Hydrogen in a three-quarter ball with a harmonic potential: Temple and Lehmann bounds

In atomic units, H = −½∇² − 1/r + 2r² acts in the 3D continuum region r < 1, 0 < φ < 3π/2, with ψ = 0 at r = 1 and ψ = 0 on the flat part of the boundary. The wave function is regular at r = 0. Enclose E, the lowest level with the angular factor (sin θ)^(2/3) sin(2φ/3). Levels are counted within that sector.

Bounds, including intermediate ones, are rounded outwards (lower ones down, upper ones up). Gaps and percentages come from the printed numbers.

If E < ρ ≤ E₂, the second level, then (H − E)(H − ρ) ≥ 0. That gives Temple's E ≥ ⟨H⟩ − variance/(ρ − ⟨H⟩) whenever ⟨H⟩ < ρ. The term 2r² is at least 0. Removing the wall at r = 1 lowers every level, to the Coulomb level n = 2/3 + 2 = 8/3, so E₂ ≥ −1²/(2·(8/3)²) ≥ −0.07032. A share 0.083 of the kinetic energy holds −1/r above its level n = 5/3, −0.18/0.083. The other 0.917 sees the empty cavity, whose second level exceeds 26.31, so E₂ ≥ 0.917·26.31 − 0.18/0.083 ≥ 21.95. The tangent 1/r ≤ (13/72)/r² + 18/13 turns the empty cavity's Bessel order 7/6 into 1. That function's second positive zero exceeds 7.015, so E₂ ≥ 7.015²/2 − 18/13 ≥ 23.22. Rounding down, take ρ = 23.

The angular factor is an eigenfunction of the angular Laplacian with eigenvalue −10/9. Put r = x and write the radial function as r^(2/3) f(x). On 0 < x < 1,
  Hf = [−3x f″ − 10f′ − (6 − 12x³)f]/(6x).
The measure is x^(10/3) dx, and f needs f(1) = 0. The first three basis functions are
  f₁ = 1 − x,  Hf₁ = (2/3)/x + 1 + 2x² − 2x³
  f₂ = x − x²,  Hf₂ = −(5/3)/x + 10/3 + x + 2x³ − 2x⁴
  f₃ = x² − x³,  Hf₃ = −13/3 + 7x + x² + 2x⁴ − 2x⁵
i, j | ⟨fᵢ, fⱼ⟩ | ⟨fᵢ, Hfⱼ⟩ | ⟨Hfᵢ, Hfⱼ⟩
1, 1 | 27/1976 | 108417/1086800 | 12586939/12634050
1, 2 | 27/3344 | 498027/7607600 | ≈0.947391309
2, 2 | 27/5225 | 12517419/235835600 | ≈1.19151785
1, 3 | 27/5225 | 419469/9070600 | ≈0.926924684
2, 3 | 27/7700 | 13092027/308400400 | ≈1.27408606
3, 3 | 27/10850 | ≈0.0368705348 | ≈1.46086042

Alone, f₁ has ⟨H⟩ = 36139/4950 ≈ 7.30 and variance 19.61. Subtracting 19.61/15.7 ≈ 1.25 gives E ≥ 6.05.
The 2×2 secular equation ε² − 33.8991ε + 186.349 ≈ 0 has roots 6.9028 and 26.997 (rounded up), so E ≤ 6.9028. Lehmann's vector, which maximizes the Temple bound, is near
  f = 3f₁ − 2f₂ = 3 − 5x + 2x²,
  Hf = (16/3)/x − 11/3 − 2x + 6x² − 10x³ + 4x⁴,
with ⟨H⟩ ≈ 6.9416 and variance 2.372. Subtracting 2.372/16.06 ≈ 0.1477 gives E ≥ 6.793.
The 3×3 secular equation ε³ − 93.90203ε² + 2158.235ε − 10725.02 ≈ 0 has roots 6.8756, 25.251 and 61.776 (rounded up), so E ≤ 6.8756. Lehmann's vector is near
  f = 8f₁ + 3f₂ − 6f₃ = 8 − 5x − 9x² + 6x³,
  Hf = (1/3)/x + 44 − 39x + 10x² − 10x³ − 18x⁴ + 12x⁵,
with ⟨H⟩ ≈ 6.91393 and variance 0.78892. Subtracting 0.78892/16.086 ≈ 0.04904 gives E ≥ 6.8648.

More polynomials close the gap, which is given relative to Δ = E₂ − E ≈ 17.6:
functions | Ritz upper | Temple with Ritz's vector | Lehmann lower | gap/Δ | seconds
1 | 7.4 | 6.0 | 6.0 | 0.080 | 0.001
2 | 6.903 | 6.788 | 6.804 | 0.0056 | 0.003
3 | 6.876 | 6.841 | 6.865 | 6.3e-4 | 0.004
4 | 6.87246 | 6.87215 | 6.87226 | 1.1e-5 | 0.004
6 | 6.872436415 | 6.872436279 | 6.872436328 | 4.9e-9 | 0.007

The lower bound that each floor gives, with three functions (the last is min Hψ/ψ for a polynomial with one node):
floor | ρ | Lehmann
free atom | −0.07032 | no bound
shared kinetic energy | 21.95 | 6.8626
inverse-square tangent | 23.22 | 6.8658
local energy | 24.4 | 6.8692
At ρ = 23, raising the lower bound from 6.865 to 6.872436328 closes 68% of the 3-function gap.

The sector's lowest level of H + g/r is concave in g, with slope ⟨1/r⟩. Local-energy bounds put it above 7.07949 at g = 0.1, above 6.66458 at g = −0.1 and below 6.87244 at g = 0. The two chords give 2.0705 ≤ ⟨1/r⟩ ≤ 2.0786.